Delsarte–Yudin and Cohn–Woo three-point bounds for 39 axes on ℝP⁵ with the Coulomb repulsion 1/r

N = 39 undirected axes in ℝ⁶ act as classical particles. Two at an angle θ have the distance r = sin θ. The energy E sums 1/r over all 741 pairs, and E₀ is its minimum.

Bounds are rounded outwards (lower ones down, upper ones up). The percentages that pairs and triples leave or close come from the printed bounds, and shares of the slack are rounded so that they add up.

With t = cos²θ, a pair has f(t) = 1/(1 − t)^(1/2). The zonal polynomials of ℝP⁵ are P₁ = (6t − 1)/5, P₂ = (80t² − 48t + 3)/35, P₃ = (112t³ − 120t² + 30t − 1)/21, P₄ = (2304t⁴ − 3584t³ + 1680t² − 240t + 5)/165, … By the addition theorem, each structure factor S_k = 1 + (2/39) Σ_pairs P_k(t) is a sum of squares. For h = Σ c_k P_k,
E = 760.5 c₀ − 19.5 h(1) + Σ_pairs (f − h) + 19.5 Σ_(k≥1) c_k S_k,
so E₀ ≥ 760.5 c₀ − 19.5 h(1) if h ≤ f and c₁, c₂, … ≥ 0.

Where should h touch f? The uniform moments are ⟨t^j⟩ = 1/6, 1/16, 1/32, … If S₁ to S_m vanished, a particle's 38 partners would have Σ t^j = 39⟨t^j⟩ − 1 = 11/2, 23/16, 7/32, … up to j = m. Rule m, the Gauss or Radau quadrature for these sums, puts w partners at each root t of a polynomial. As f's derivatives are nonnegative, its Hermite interpolant there is an h ≤ f. Each has c_k ≥ 0, and proves E₀ ≥ 19.5 Σ w f. The last column is the rule's own 1 + Σ w P_(m+1)(t), which no real configuration can make negative. All entries are calculated from the unrounded t and w.
m | polynomial | t (w) | f(t) | lower bound | S_(m+1)
1 | 76t − 11 | 0.145 (38) | 1.081 | 801.25 | −1.5
2 | t(88t − 23) | 0 (16.96), 0.261 (21.04) | 1.000, 1.164 | 808.111 | 0.84
At m = 3, 480t² − 8t − 17 has a root outside (0, 1). Rule 2 has S₄ = 2.0, S₅ = 0.049, S₆ = 1.4, S₇ = 1.0, S₈ = 0.90, and nothing negative up to k = 14, so by duality those degrees add nothing.

For an explicit h of degree 2, round the nodes to 0, 0.25, 0.25 (doubled where h is tangent). Calculated unrounded and shown to 6 decimals, f's divided differences are
order 0: 1, 1.154701, 1.154701
order 1: 0.618802, 0.7698
order 2: 0.603993
h = 1 + 0.618802t + 0.603993t(t − 0.25)
= 1 + 0.467804t + 0.603993t²
= 1.115717 + 0.691833 P₁ + 0.264247 P₂.
Here f − h = t(t − 0.25)² f⁽³⁾(ξ)/6 ≥ 0, h(1) = 2.071797 and E₀ ≥ 808.10.

Could real particles follow rule 2? Call its shells A, B. The polynomials ℓ_a = Σ ℓ_ak P_k that are 1 on shell a and 0 on the others are 0.3623 − 3.1884 P₁, 0.6377 + 3.1884 P₁. Sums of their products would be uniform averages, so a pair in shell c, at t, would carry 39 Σ ℓ_ak ℓ_bk P_k(t)/n_k − ℓ_a(1)δ_bc − ℓ_b(1)δ_ac triangles with the other sides a and b, where n_k = 1, 20 counts harmonics. The table uses the unrounded t and ℓ.
ab on c | Gram determinant (best signs) | count
AA on A | 1 | 6.807
AB on A | 0.739 | 9.149
BB on A | 0.477 | 11.894
AA on B | 0.739 | 7.372
AB on B | 0.477 | 9.584
BB on B | 0.483 | 10.459
The counts aren't all integers.

For three distinct particles x, y, z let u = x·y, v = x·z, p = y·z − uv and q = (1 − u²)(1 − v²). The zonal polynomials of the azimuths about x become Q₀ = 1, Q₁ = p, Q₂ = (5p² − q)/4, Q₃ = (7p³ − 3pq)/4, Q₄ = (21p⁴ − 14p²q + q²)/8, Q₅ = (33p⁵ − 30p³q + 5pq²)/8, … Averaged over triples, for i, j of the parity of k, M_k[i, j] = 37⟨u^i v^j Q_k⟩ + ⟨u^(i+j) (1 − u²)^k⟩ is positive semidefinite, by the same addition theorem, and the Gram determinant requires q ≥ p². A semidefinite program adds this up to total degree D, and interval arithmetic verifies its bound.
D | moments | nearest shells t (w) with w > 0.06, uncertified | lower bound | seconds
8 | 14 | 0 (17), 0.26 (21) | no gain | 0.2
12 | 33 | 0 (16.5), 0.07 (0.8), 0.26 (20.5), 0.34 (0.2) | 808.140 | 0.2
16 | 63 | 0.0001 (15.8), 0.05 (1.5), 0.18 (1.7), 0.27 (19) | 808.182 | 0.6
20 | 107 | 8×10⁻⁵ (16.2), 0.07 (0.9), 0.17 (1.9), 0.27 (18.8), 0.36 (0.2) | 808.194 | 2.7
24 | 168 | 0.002 (16.9), 0.26 (21.1) | 808.196 | 31
At D = 24 the partners aren't all resolved into sharp shells. Each t is a group's mean, and the rms spread about the means is 0.03.

The best of 1000 numerical descents has, numerically, 3 kinds of site (24 + 12 + 3). Its pairs lie at t = 0 (×222), 0.007 (×96), 0.026 (×12), 0.176 (×72), 1/4 (×147), 0.290 (×144), 0.314 (×48), where f = 1.000, 1.003, 1.013, 1.102, 1.155, 1.187, 1.208 (at the unrounded t). Its verified energy gives 808.196 ≤ E₀ ≤ 808.436. Random positions average 838.64, so the correlation energy (the amount that the upper bound saves) is 30.20. Pairs alone leave 1.1% of the correlation energy. Triples close 0% of that at D = 8, 8.9% at D = 12, 21.8% at D = 16, 25.5% at D = 20 and 26.2% at D = 24, leaving 0.79%.

At D = 16 the gain over pairs (uncertified) falls to 87% without q ≥ p², 95% without M₀, 48% without M₁, 8% without M₂, 47% without M₃, 79% without M₄ and 73% without M₅. These tests don't cover the other constraints. At D = 24, S₁ to S₄ are 0, 0.00083, 0.87, 1.9 in the relaxed optimum (where 0 means under 10⁻⁴) and 9.4×10⁻⁵, 0.033, 0.86, 1.9 in the trial. On the trial, the certificate's slack comes from M₂ (39%), M₅ (25%), M₃ (18%), penalized triangles (9%) and smaller terms (9%). No pair's slack can exceed the gap, so interval bounds on it show that a ground state has every r ≥ 0.22.